Where Temple's bound loses for ¹Σ⁺, ³Σ⁺ and ³Π in CH⁵⁺ at R = 2 bohr

Two electrons move in the continuum around fixed nuclei: C and H are a distance R apart, where R = 2. In atomic units Ĥ = h₁ + h₂ + 1/r₁₂, with h = −∇²/2 − 6/r_C − 1/r_H. Energies omit the nuclear repulsion, 6/2 = 3. The point group is C∞v, of whose rotations about the z axis only multiples of 45° are used to sort the states. In each of the sectors ¹Σ⁺ (totally symmetric), ³Σ⁺ and ³Π (transforming like x), the levels are E₀ ≤ E₁ ≤ …, with each multiplet counted once. How is a trial function's residual spread over kinetic energy, and what does weighting it gain?

Bounds are rounded outwards (lower ones and ρ down, upper ones up), and gaps and percentages come from the printed numbers. Gaps, w and w·m are rounded up, and shares of ‖r‖² down.

Certified lower bounds on the levels of h include −18.501 (1σ), −5.165 (2σ), −4.983 (1π), −4.896 (3σ), −3.088 (4σ), −2.563 (2π) and −2.338 (3π). Their sums bound the levels of Ĥ, as the repulsion is positive. Bazley's projection, 1/r₁₂ ≥ (Q r₁₂ Q)⁻¹ with Q spanned by the pairs of 43 orbitals, restores part of it:

sector | some low configurations without repulsion | Bazley's E₀ ≥ | Bazley's E₁ ≥
¹Σ⁺ | (1σ)² −37.002, 1σ 2σ −23.666, 1σ 3σ −23.397 | −33.635 | −22.407
³Σ⁺ | 1σ 2σ −23.666, 1σ 3σ −23.397, 1σ 4σ −21.589 | −22.542 | −22.207
³Π | 1σ 1π −23.484, 1σ 2π −21.064, 1σ 3π −20.839 | −22.211 | −20.443

For a normalized ψ of K symmetrized correlated Gaussians, λ = ⟨Ĥ⟩ is an upper bound and r = (Ĥ − λ)ψ is the residual. If λ < ρ ≤ E₁, then (Ĥ − E₀)(Ĥ − ρ) ≥ 0, which gives Temple's E₀ ≥ λ − ‖r‖²/(ρ − λ). Even with half its kinetic energy, h is certified to stay above −38. So with T the electrons' kinetic energy and any s > 0, Ĥ + c ≥ (T + s)/2 for c = 76 + s/2. Dividing the product by Ĥ + c discounts the residual's short wavelengths, and gives the weighted bound E₀ ≥ λ − μ(ρ + c)/(ρ − λ) for a certified μ ≥ 2⟨r|(T + s)⁻¹|r⟩. Both norms are rounded up far enough to cover the rounding of λ.

Both norms come from m(t) = ⟨r|exp(−tT)|r⟩, in which kinetic energies above about 1/t are damped: ‖r‖² = m(0), and μ must be at least 2∫exp(−st)m(t)dt over t > 0. That integrand is convex, so trapezoids overestimate it, and any μ ≥ Σ w·m will do. The weight w is exp(−st) times the lengths of the intervals beside t, with 2/s for the unbounded one. Each sector's first table has m for several bases, and that sum for the largest, all rounded up. Its second compares some smaller bases' gaps with their error, estimated by the height δ of their λ above the best one.

¹Σ⁺ has ρ = −22.407, s = 20 and c = 86:

t | m, K = 4 | m, K = 16 | m, K = 64 | w | w·m
0 | 434 | 73.5 | 7.86 | 5.00×10⁻⁸ | 3.93×10⁻⁷
5×10⁻⁸ | not computed | not computed | 1.89 | 2.00×10⁻⁷ | 3.78×10⁻⁷
2×10⁻⁷ | not computed | not computed | 0.494 | 9.50×10⁻⁷ | 4.70×10⁻⁷
1×10⁻⁶ | not computed | not computed | 0.108 | 4.80×10⁻⁶ | 5.19×10⁻⁷
5×10⁻⁶ | not computed | 16.5 | 0.0264 | 1.90×10⁻⁵ | 5.02×10⁻⁷
2×10⁻⁵ | not computed | 4.53 | 0.00789 | 9.50×10⁻⁵ | 7.50×10⁻⁷
0.0001 | 180 | 1.18 | 0.00201 | 0.000480 | 9.65×10⁻⁷
0.0005 | 53.7 | 0.299 | 0.000366 | 0.00189 | 6.92×10⁻⁷
0.002 | 11.6 | 0.0689 | 7.63×10⁻⁵ | 0.00913 | 6.97×10⁻⁷
0.01 | 2.14 | 0.00912 | 1.20×10⁻⁵ | 0.0393 | 4.72×10⁻⁷
0.05 | 0.141 | 0.00106 | 1.04×10⁻⁶ | 0.0516 | 5.37×10⁻⁸

The sum is at most 5.90×10⁻⁶. With μ = 5.90×10⁻⁶ and λ = −33.4065345 the gap is 5.90×10⁻⁶·63.593/10.9995345 ≤ 0.0000342, against Temple's 7.86/10.9995345 ≤ 0.715. So E₀ ∈ [−33.4065687, −33.4065345].

K | λ | δ | ‖r‖² | μ | Temple gap/δ | weighted gap/δ
1 | −30.177 | 3.23 | 718 | 5.89 | 29 | 15
2 | −32.649 | 0.758 | 632 | 1.63 | 81 | 13
4 | −33.220 | 0.187 | 434 | 0.431 | 215 | 14
8 | −33.389 | 0.0175 | 146 | 0.0428 | 760 | 14
16 | −33.4053 | 0.00123 | 73.5 | 0.00330 | 5433 | 16

³Σ⁺ has ρ = −22.207, s = 20 and c = 86:

t | m, K = 16 | m, K = 64 | m, K = 256 | w | w·m
0 | 63.8 | 13.1 | 6.43 | 5.00×10⁻⁸ | 3.22×10⁻⁷
5×10⁻⁸ | not computed | not computed | 2.29 | 2.00×10⁻⁷ | 4.58×10⁻⁷
2×10⁻⁷ | not computed | not computed | 0.697 | 9.50×10⁻⁷ | 6.63×10⁻⁷
1×10⁻⁶ | not computed | 1.64 | 0.0938 | 4.80×10⁻⁶ | 4.51×10⁻⁷
5×10⁻⁶ | not computed | 0.574 | 0.0197 | 1.90×10⁻⁵ | 3.75×10⁻⁷
2×10⁻⁵ | 11.9 | 0.237 | 0.00581 | 9.50×10⁻⁵ | 5.52×10⁻⁷
0.0001 | 5.49 | 0.0695 | 0.00163 | 0.000480 | 7.83×10⁻⁷
0.0005 | 1.77 | 0.0179 | 0.000405 | 0.00189 | 7.66×10⁻⁷
0.002 | 0.479 | 0.00493 | 0.000115 | 0.00913 | 1.05×10⁻⁶
0.01 | 0.123 | 0.000902 | 2.68×10⁻⁵ | 0.0393 | 1.06×10⁻⁶
0.05 | 0.0163 | 0.000120 | 4.11×10⁻⁶ | 0.0516 | 2.13×10⁻⁷

The sum is at most 6.70×10⁻⁶. With μ = 6.70×10⁻⁶ and λ = −22.53406 the gap is 6.70×10⁻⁶·63.793/0.32706 ≤ 0.00131, against Temple's 6.43/0.32706 ≤ 19.7. So E₀ ∈ [−22.53537, −22.53406].

K | λ | δ | ‖r‖² | μ | Temple gap/δ | weighted gap/δ
4 | −22.410 | 0.124 | 184 | 0.0992 | 7310 | 251
8 | −22.485 | 0.0491 | 127 | 0.0563 | 9304 | 263
16 | −22.522 | 0.0121 | 63.8 | 0.0185 | 16739 | 310

³Π has ρ = −20.443, s = 20 and c = 86 (its Gaussians also reach ³Φ, which Bazley's bound puts above −19.741):

t | m, K = 8 | m, K = 32 | m, K = 128 | w | w·m
0 | 149 | 20.8 | 6.17 | 2.00×10⁻⁷ | 1.24×10⁻⁶
2×10⁻⁷ | not computed | not computed | 0.924 | 1.00×10⁻⁶ | 9.24×10⁻⁷
1×10⁻⁶ | not computed | 5.59 | 0.159 | 4.80×10⁻⁶ | 7.64×10⁻⁷
5×10⁻⁶ | not computed | 1.37 | 0.0318 | 1.90×10⁻⁵ | 6.05×10⁻⁷
2×10⁻⁵ | 73.7 | 0.407 | 0.0128 | 9.50×10⁻⁵ | 1.22×10⁻⁶
0.0001 | 27.7 | 0.110 | 0.00592 | 0.000480 | 2.85×10⁻⁶
0.0005 | 5.09 | 0.0309 | 0.00217 | 0.00189 | 4.11×10⁻⁶
0.002 | 1.37 | 0.00807 | 0.000619 | 0.00913 | 5.66×10⁻⁶
0.01 | 0.292 | 0.00149 | 9.64×10⁻⁵ | 0.0393 | 3.79×10⁻⁶
0.05 | 0.0421 | 0.000294 | 1.29×10⁻⁵ | 0.0516 | 6.66×10⁻⁷

The sum is at most 2.19×10⁻⁵. With μ = 2.19×10⁻⁵ and λ = −22.198838 the gap is 2.19×10⁻⁵·65.557/1.755838 ≤ 0.000818, against Temple's 6.17/1.755838 ≤ 3.52. So E₀ ∈ [−22.199656, −22.198838].

K | λ | δ | ‖r‖² | μ | Temple gap/δ | weighted gap/δ
2 | −21.430 | 0.769 | 365 | 1.25 | 481 | 108
4 | −22.001 | 0.198 | 265 | 0.353 | 859 | 75
8 | −22.171 | 0.0278 | 149 | 0.0593 | 3102 | 81

At most 2.72 m(t) of ‖r‖² can lie at kinetic energies T < 1/t, so the rest lies higher. That share is shown for the largest basis, using a lower bound on its ‖r‖². The table also gives the factors by which the error and the two norms fall as K grows, and the enclosure's width relative to the ionization energy (the ion's ground energy, from a separate trial function, less this level's upper bound: −18.500 + 33.406 = 14.906 for ¹Σ⁺, −18.500 + 22.534 = 4.034 for ³Σ⁺, −18.500 + 22.198 = 3.698 for ³Π).

sector | share of ‖r‖² | K | δ falls by | μ by | ‖r‖² by | width | seconds for the largest basis
¹Σ⁺ | 1 − 2.72·0.494/7.84 ≥ 82% at T > 5000000 | 4 → 16 | 152 | 131 | 5.9 | 0.00023% | 1.4
³Σ⁺ | 1 − 2.72·0.697/6.41 ≥ 70% at T > 5000000 | 4 → 16 | 10 | 5.4 | 2.9 | 0.032% | 15
³Π | 1 − 2.72·0.159/6.15 ≥ 92% at T > 1000000 | 2 → 8 | 28 | 21 | 2.4 | 0.022% | 6.5